The three lowest ¹Pᵉ levels of Be²⁺, with the nucleus screened at κ = 0.03

Two electrons move in continuous space around a fixed nucleus of charge 4. In atomic units,
H = p₁²/2 + p₂²/2 − 4exp(−0.03r₁)/r₁ − 4exp(−0.03r₂)/r₂ + 1/r₁₂.
The ¹Pᵉ sector has L = 1, even parity and symmetry in the positions of 1 and 2. It has no s orbitals, so its continuum starts at E∞, the screened 2p energy of Be³⁺. Enclose its lowest levels E₁ ≤ E₂ ≤ E₃, relative to the binding energies Bₖ = E∞ − Eₖ, taking the bound on E₄ from a homotopy.

Bounds and the final ranges are rounded outwards (lower ends down, upper ends up), but Ritz values along the path to the nearest. Gaps, shortfalls and margins come from the printed numbers, unless stated otherwise.

The start. Dropping 1/r₁₂ leaves H(0), two electrons in −4exp(−0.03r)/r. Counting nodes in interval arithmetic gives −1.8822174006 ≤ E∞ ≤ −1.8822174005. Every other orbital with l ≥ 1 lies above −0.78, and twice that exceeds E∞, so below E∞ one electron stays in 2p. Screening raises a level by between 0 and 0.12:
orbital | Coulomb | screened ≥ | Coulomb + 0.12
3p | −0.88889 | −0.77433 | −0.76889
4p | −0.50000 | −0.38975 | −0.38000
5p | −0.32000 | −0.21500 | −0.20000
6p | −0.22222 | −0.12324 | −0.10222
7p | −0.16327 | −0.07091 | −0.04327
8p | −0.12500 | −0.03973 | −0.00500
9p | −0.09877 | −0.02091 | 0.02123
10p | −0.08000 | −0.00977 | 0.04000
Adding E∞, the lowest ¹Pᵉ levels of H(0) are at least −2.65655 (2p3p), −2.27197 (2p4p), −2.09722 (2p5p), −2.00546 (2p6p), −1.95313 (2p7p), −1.92195 (2p8p), −1.90313 (2p9p) and −1.89199 (2p10p).

The homotopy. H(t) = H(0) + t/r₁₂ increases with t, so a lower bound on a level holds for all later t. Each step picks a t at which level j is still under the known bound ρ on level j + 1, and bounds level j by Temple's inequality, Eⱼ ≥ ⟨H⟩ − σ²/(ρ − ⟨H⟩), for a function of 99 terms with variance σ². It starts from H(0)'s level 8, and rounds each bound down:
t | known | ⟨H(t)⟩ | σ² | new
0.305 | E₈ ≥ −1.89199 | −1.892247 | 3.03e-8 | E₇ ≥ −1.89237
0.635 | E₇ ≥ −1.89237 | −1.892802 | 1.21e-7 | E₆ ≥ −1.89309
0.995 | E₆ ≥ −1.89309 | −1.893683 | 2.58e-7 | E₅ ≥ −1.89412
1 | E₅ ≥ −1.89412 | −1.921410 | 7.37e-7 | E₄ ≥ −1.92144
So the index falls from 8 to 4, and that level's Ritz value at t = 1 is −1.92142.

The lowest Ritz values along the path, in the homotopy's space of 99 terms:
t | E₁ | E₂ | E₃ | E₄ | E₅
0 | −2.65654 | −2.27196 | −2.09721 | −2.00545 | −1.95312
0.25 | −2.57681 | −2.22224 | −2.06422 | −1.98239 | −1.93646
0.5 | −2.49953 | −2.17466 | −2.03290 | −1.96068 | −1.92092
0.75 | −2.42475 | −2.12927 | −2.00329 | −1.94033 | −1.90655
1 | −2.35251 | −2.08612 | −1.97544 | −1.92142 | −1.89343

Temple and Lehmann. Take the bound on E₄ as ρ = −1.92144. No level lies between E₃ and ρ, so (H − E₃)(H + 1.92144) ≥ 0. Any ψ with ⟨H⟩ < −1.92144 and variance σ² then gives E₃ ≥ ⟨H⟩ − σ²/(−1.92144 − ⟨H⟩). Temple's bound uses the third Rayleigh–Ritz function, and Lehmann's the function that maximizes the right-hand side, among
ψ = AP(Ω) exp(−2r₁ − 0.46r₂) + AP(Ω − 2) exp(−3r₁ − 3r₂) + (1 ↔ 2),
where wⱼ = xⱼ + iyⱼ, A = w₁z₂ − z₁w₂, and each P(n) is any polynomial of degree n in r₁, r₂, r₁₂ (absent for n < 0). The table gives the Ritz upper bound, that function's variance, the two lower bounds, and the gap from Lehmann to Ritz.
Ω | terms | Ritz | σ² | Temple | Lehmann | gap/B₃ | seconds
1 | 4 | −0.742 | 0.517 | – | – | – | 0.06
2 | 10 | −1.969 | 0.0111 | −2.21 | −2.045 | 0.82 | 0.09
3 | 21 | −1.9718 | 0.0127 | −2.23 | −1.9778 | 0.064 | 0.3
4 | 38 | −1.9744 | 0.00461 | −2.062 | −1.9756 | 0.013 | 0.5
5 | 63 | −1.97528 | 9.17e-4 | −1.993 | −1.97549 | 0.0023 | 1
6 | 97 | −1.975420 | 1.15e-4 | −1.9776 | −1.975475 | 5.9e-4 | 2
7 | 142 | −1.975434 | 1.09e-5 | −1.97564 | −1.975449 | 1.6e-4 | 4
8 | 199 | −1.9754353 | 9.05e-7 | −1.975453 | −1.9754371 | 1.9e-5 | 7
Up to Ω = 1 the Ritz value exceeds −1.92144, so no lower bound is given. At Ω = 3, by the unrounded values, Lehmann gives up about 0.011 in ⟨H⟩ to cut σ² from 0.0127 to 6.73e-4. Interval arithmetic certifies −1.9754371 ≤ E₃ ≤ −1.9754353, and the upper bound gives the scale B₃ ≈ 0.09322.

A certificate of 10 terms:
ψ = (1 − 1.305r₂ + 0.6205r₂² + 0.005393r₁r₁₂ − 0.109r₂³ + 0.002494r₁r₂² − 0.003861r₁r₂r₁₂ + 0.005871r₂⁴ − 0.0003292r₁r₂³ + 0.0004089r₁r₂²r₁₂) A exp(−2r₁ − 0.46r₂) + (1 ↔ 2)
has ⟨H⟩ ≈ −1.940495 and σ² ≈ 6.728e-4. Subtracting 6.728e-4/0.019055 gives E₃ ≥ −1.97581, which is 0.0040 B₃ short of the upper bound. Refitting without each term in turn, with unrounded coefficients, multiplies the shortfall by 2.4, 2.4, 3.3, 1.1, 5.6, 1.1, 1.2, 10, 1.2, 1.2.

Where the slack in E₃ is. By quadrature, each range of the larger distance holds these shares of the Ritz function's probability and variance:
max(r₁, r₂) | probability at Ω = 6 | σ² at Ω = 3 | σ² at Ω = 6
below 0.5 | < 0.1% | 6.6% | 34.0%
0.5 to 2 | 1.0% | 80.5% | 47.9%
2 to 10 | 22.7% | 11.3% | 13.3%
10 to 30 | 76.3% | 1.6% | 4.4%
above 30 | < 0.1% | < 0.1% | 0.4%

Level 2. The lower bound on E₃, rounded down, now serves as ρ = −1.976, with
ψ = AP(Ω) exp(−2r₁ − 0.75r₂) + AP(Ω − 2) exp(−3r₁ − 3r₂) + (1 ↔ 2).
Ω | terms | Ritz | σ² | Temple | Lehmann | gap/B₂ | seconds
1 | 4 | −2.031 | 0.101 | −3.9 | −2.34 | 1.5 | 0.07
2 | 10 | −2.0854 | 0.00112 | −2.096 | −2.0882 | 0.014 | 0.1
3 | 21 | −2.086094 | 7.57e-5 | −2.08679 | −2.08636 | 0.0013 | 0.4
4 | 38 | −2.086116 | 3.87e-6 | −2.086152 | −2.086142 | 1.3e-4 | 0.7
5 | 63 | −2.0861166 | 1.11e-6 | −2.086127 | −2.0861218 | 2.6e-5 | 1
6 | 97 | −2.08611666 | 2.29e-7 | −2.0861188 | −2.0861178 | 5.6e-6 | 2
7 | 142 | −2.08611667 | 3.12e-8 | −2.08611696 | −2.08611680 | 6.4e-7 | 4
At Ω = 2, by the unrounded values, Lehmann gives up about 6.6e-4 in ⟨H⟩ to cut σ² from 0.00112 to 3.60e-4. So −2.08611680 ≤ E₂ ≤ −2.08611667, and the upper bound gives the scale B₂ ≈ 0.2039.

A certificate of 9 terms:
ψ = (1 − 1.276r₂ − 0.07585r₁₂ + 0.2964r₂² + 0.002689r₁r₂ − 0.003949r₁r₁₂ + 0.008403r₁₂² − 0.009754r₂³ + 0.0002082r₁r₂r₁₂) A exp(−2r₁ − 0.75r₂) + (1 ↔ 2)
has ⟨H⟩ ≈ −2.08596 and σ² ≈ 2.09e-4. Subtracting 2.09e-4/0.10996 gives E₂ ≥ −2.0879, which is 0.0087 B₂ short of the upper bound. Refitted without each term in turn, the shortfall grows by factors of 3.4, 4.5, 4.4, 3.2, 1.0, 1.0, 3.4, 1.4, 1.0.

What mattered for E₂. With the space at Ω = 6 restricted in one way at a time, the unrounded bounds lie this far from the unrounded Ritz value at Ω = 7, in units of B₂:
restriction | terms | Ritz above | Lehmann below
full space | 97 | 5.7e-8 | 5.1e-6
without exp(−3r₁ − 3r₂) | 84 | 4.6e-7 | 2.4e-5
no r₁₂ in P | 34 | 0.0019 | 0.0092
even powers of r₁₂ in P | 58 | 7.8e-5 | 0.0027
P linear in r₁₂ | 59 | 8.7e-6 | 4.4e-4
P quadratic in r₁₂ | 76 | 2.0e-7 | 1.9e-5

Level 1. The lower bound on E₂, rounded down, now serves as ρ = −2.087, with
ψ = AP(Ω) exp(−2r₁ − 1.3r₂) + AP(Ω − 2) exp(−3r₁ − 3r₂) + (1 ↔ 2).
Ω | terms | Ritz | σ² | Temple | Lehmann | gap/B₁ | seconds
0 | 1 | −2.184 | 0.329 | −5.6 | −5.6 | 7.3 | 0.05
1 | 4 | −2.346 | 0.0122 | −2.394 | −2.364 | 0.038 | 0.06
2 | 10 | −2.35232 | 5.42e-4 | −2.3544 | −2.35272 | 8.5e-4 | 0.1
3 | 21 | −2.3525056 | 2.30e-5 | −2.352593 | −2.3525154 | 2.1e-5 | 0.3
4 | 38 | −2.352509749 | 2.80e-7 | −2.3525109 | −2.35251032 | 1.2e-6 | 0.6
So −2.35251032 ≤ E₁ ≤ −2.352509749, and the upper bound gives the scale B₁ ≈ 0.4703.

A certificate of 8 terms:
ψ = (1 + 0.75r₁ + 0.14r₂² − 0.24r₁r₂ + 0.049r₂r₁₂ + 0.029r₂³ + 0.023r₁r₂r₁₂ − 0.0027r₂r₁₂²) A exp(−2r₁ − 1.3r₂) + (1 ↔ 2)
has ⟨H⟩ ≈ −2.352471 and σ² ≈ 5.80e-5. Subtracting 5.80e-5/0.265471 gives E₁ ≥ −2.35269, which is 3.8e-4 B₁ short of the upper bound. Refitted without each term in turn, the shortfall grows by factors of 8.3, 8.1, 4.2, 9.4, 10, 4.3, 7.9, 1.9.

Uncertified moments of three trial functions for E₁, where a cusp is the mean logarithmic slope of ψ/A at contact:
function | Ritz, Ω = 2 | Lehmann, Ω = 2 | Ritz, Ω = 4
⟨r₁⟩ = ⟨r₂⟩ | 2.439 | 2.393 | 2.452
⟨r₁₂⟩ | 3.922 | 3.838 | 3.946
⟨1/r₁₂⟩ | 0.2847 | 0.2905 | 0.2838
cusp in r₁ (Kato's value: −2) | −1.989 | −1.997 | −2.000

What the starting level buys:
start at t = 0 | steps in t | E₄ ≥ | margin over E₃'s upper bound, in B₃
E₄ ≥ −2.00546 | none | −2.00546 | too low
E₅ ≥ −1.95313 | 0.585 | −1.95436 | 0.23
E₆ ≥ −1.92195 | 0.475, 0.97 | −1.9242 | 0.55
E₇ ≥ −1.90313 | 0.385, 0.795, 1 | −1.92145 | 0.58
E₈ ≥ −1.89199 | 0.305, 0.635, 0.995, 1 | −1.92144 | 0.58

What follows. One unit of energy is about 27.211 eV, and the approximate values come from the lower ends. The last 2 columns show how far each lower bound falls short of the best upper one, divided by that level's scale.
k | Bₖ | ≈ Bₖ in eV | H(0) | Lehmann
1 | 0.470292348 to 0.470292920 | 12.8 | 0.65 | 1.2e-6
2 | 0.20389926 to 0.20389940 | 5.55 | 0.91 | 6.4e-7
3 | 0.0932178 to 0.0932197 | 2.54 | 1.3 | 1.9e-5
The fourth ¹Pᵉ level is bound by at most 0.040.